TM gap above band 4 of a rectangular photonic crystal of round rods, with plane group pg

Light in the plane of an infinite crystal obeys −∇²E = (2πν)² εE, for the field perpendicular to the plane, where ν is 1 over the vacuum wavelength. The cell is spanned by perpendicular vectors of lengths 1 and 0.8. With centres in fractional coordinates, ε = 4 in discs of radius 0.13 centred at (0.1, 0.7) and (0.9, 0.2); ε = 4 in discs of radius 0.1 centred at (0.45, 0) and (0.55, 1/2); and ε = 1 elsewhere. Bound max ν₄(k) and min ν₅(k) over the Brillouin zone.

Bounds, including that on |k|, are rounded outwards (lower ones down, upper ones up). So are the percentages that bound gap/midgap, which come from the printed bounds on ν.

Wave vectors are listed in the reciprocal basis, so exp(2πi G·r) is periodic for integers G = (h, j), and |G|² = h² + 1.5625j². The discs fill f = 2×π×0.13²/0.8 ≈ 0.1327 and 2×π×0.1²/0.8 ≈ 0.07854 of the cell. So ε has mean 1.634 and Fourier coefficients 3 × Σ f F S, where F = 2J₁(x)/x at x = 2π|G| × radius, and S is the mean of exp(−2πi G·r) over the centres. These are the first few, with each entry calculated from unrounded values:

G | G² | x | F | S | coefficient
(1, 0) | 1 | 0.82, 0.63 | 0.919, 0.951 | 0.809, −0.951 | 0.083
(0, 1) | 1.5625 | 1.02, 0.79 | 0.875, 0.925 | 0, 0 | 0
(1, 1) | 2.5625 | 1.31, 1.01 | 0.801, 0.879 | 0.559 + 0.182i, −0.309i | 0.178 − 0.006i
(2, 0) | 4 | 1.63, 1.26 | 0.702, 0.815 | 0.309, 0.809 | 0.242
(2, 1) | 5.5625 | 1.93, 1.48 | 0.603, 0.749 | 0.905 + 0.294i, 0.588i | 0.217 + 0.174i
(0, 2) | 6.25 | 2.04, 1.57 | 0.562, 0.722 | −0.809 − 0.588i, 1 | −0.011 − 0.132i
(1, 2) | 7.25 | 2.20, 1.69 | 0.506, 0.682 | −0.655 − 0.476i, −0.951 | −0.285 − 0.096i

Write [g] for a function's matrix in the kept plane waves. Ritz's method, with [ε], gives upper bounds. By Cauchy–Schwarz, multiplication by a positive g is at least the operator that is [1/g]⁻¹ on those waves and 0 on the rest. Apply that to g = c − ε, with a constant c > 4. The omitted waves then decouple and see ε = c. So replacing [ε] by c − [1/g]⁻¹ gives lower bounds, so long as each omitted wave has |k + G|² ≥ cν².

Symmetry and time reversal leave 1/4 of the zone, a quadrilateral with corners Γ = (0, 0), X = (1/2, 0), Y = (0, 1/2) and S = (1/2, 1/2). There |k| ≤ 0.801, so c = (least omitted |G| − 0.801)²/1.25², rounded down, serves up to ν = 1.25. Where a coarse search puts the edges:

waves | next G² | c | ν₄ at X | ν₅ at (0, 3/8) | time
15 | 6.25 | 1.84 | ≤ 0.943, no lower bound | ≤ 1.024, no lower bound | 6 ms
47 | 18.0625 | 7.61 | [0.894, 0.922] | [0.982, 1.010] | 19 ms
133 | 55.0625 | 28 | [0.9152, 0.9185] | [1.0029, 1.0058] | 0.1 s
353 | 140.5625 | 78.2 | [0.91744, 0.91809] | [1.00478, 1.00535] | 1.1 s

With 353 waves, the symmetry points and corners have:

k | vacuum ν² | ν₄ | ν₅
Γ | 0, 1 (×2), 25/16 (×2) | [0.890, 0.892] | [1.030, 1.031]
X | 1/4 (×2), 29/16 (×4) | [0.917, 0.919] | [1.118, 1.120]
Y | 0.39 (×2), 1.39 (×4) | [0.799, 0.800] | [1.031, 1.032]
S | 0.64 (×4), 2.64 (×4) | [0.646, 0.648] | [1.168, 1.170]

The quadratic form is convex in k. So on a triangle, the top Ritz value in the centre's four lowest states is greatest at a corner, and bounds ν₄ from above. Five triangles give ν₄ ≤ 0.9659:

corners | its ν there
Γ, Y, (1/4, 1/4) | 0.9590, 0.8670, 0.8805
Γ, X, (1/4, 1/4) | 0.9207, 0.9566, 0.8877
(1/4, 1/4), Y, S | 0.8642, 0.8620, 0.6728
(1/4, 1/4), X, (1/2, 1/4) | 0.8556, 0.9659, 0.8238
(1/4, 1/4), (1/2, 1/4), S | 0.8725, 0.8167, 0.6586

For ν₅, take the lower-bound form, replace it by its tangent in k at the centre, and add a large penalty, of rank four, on its own four lowest states there. The least eigenvalue is then at most ν₅², and concave in k, so it's least at a corner. Five triangles give ν₅ ≥ 0.9596:

corners | its ν there
Γ, (0, 1/4), (1/4, 1/4) | 0.9905, 1.0017, 1.0036
Γ, X, (1/4, 1/4) | 0.9637, 1.0818, 1.0283
(0, 1/4), Y, (1/4, 1/4) | 0.9921, 0.9826, 1.0285
(1/4, 1/4), Y, S | 1.0336, 0.9596, 1.1377
(1/4, 1/4), X, S | 1.0407, 1.0405, 1.1229

Now bisect the worst cell repeatedly, each half keeping its parent's bound if that is better.

triangles | max ν₄ ≤ | min ν₅ ≥ | gap/midgap ≥ | time
2 + 2 | 1.0148 | 0.8953 | not proved | 0.6 s
5 + 5 | 0.9659 | 0.9596 | not proved | 1.7 s
20 + 20 | 0.9219 | 1.0002 | 8.1% | 7.2 s
80 + 80 | 0.9181 | 1.0038 | 8.9% | 26 s

So 0.9181 < ν < 1.0038 has no TM mode. Conversely ν₄ ≥ 0.91744 at X and ν₅ ≤ 1.0045 at (0, 11/32), which encloses both edges and limits the ratio to 9.1%. Before rounding, the cutoff's uncertainty in those two levels makes up nearly all of the enclosures' combined width. Those two Ritz states hold 79% and 38% of their electric energy where ε = 4.

TE modes fill this gap: band 4 runs from below 0.727 at S to above 1.111 at X.

With 147 waves and other sizes:

radius | max ν₄ | min ν₅
0.115, 0.085 | [0.973, 0.980] | [1.045, 1.050]
0.125, 0.095 | [0.932, 0.938] | [1.016, 1.021]
0.135, 0.105 | [0.896, 0.901] | [0.984, 0.990]
0.145, 0.115 | [0.865, 0.870] | [0.951, 0.957]

Raising ε anywhere lowers every frequency, so 0.938 < ν < 0.984 stays free of TM modes even if each radius errs independently by up to 0.005.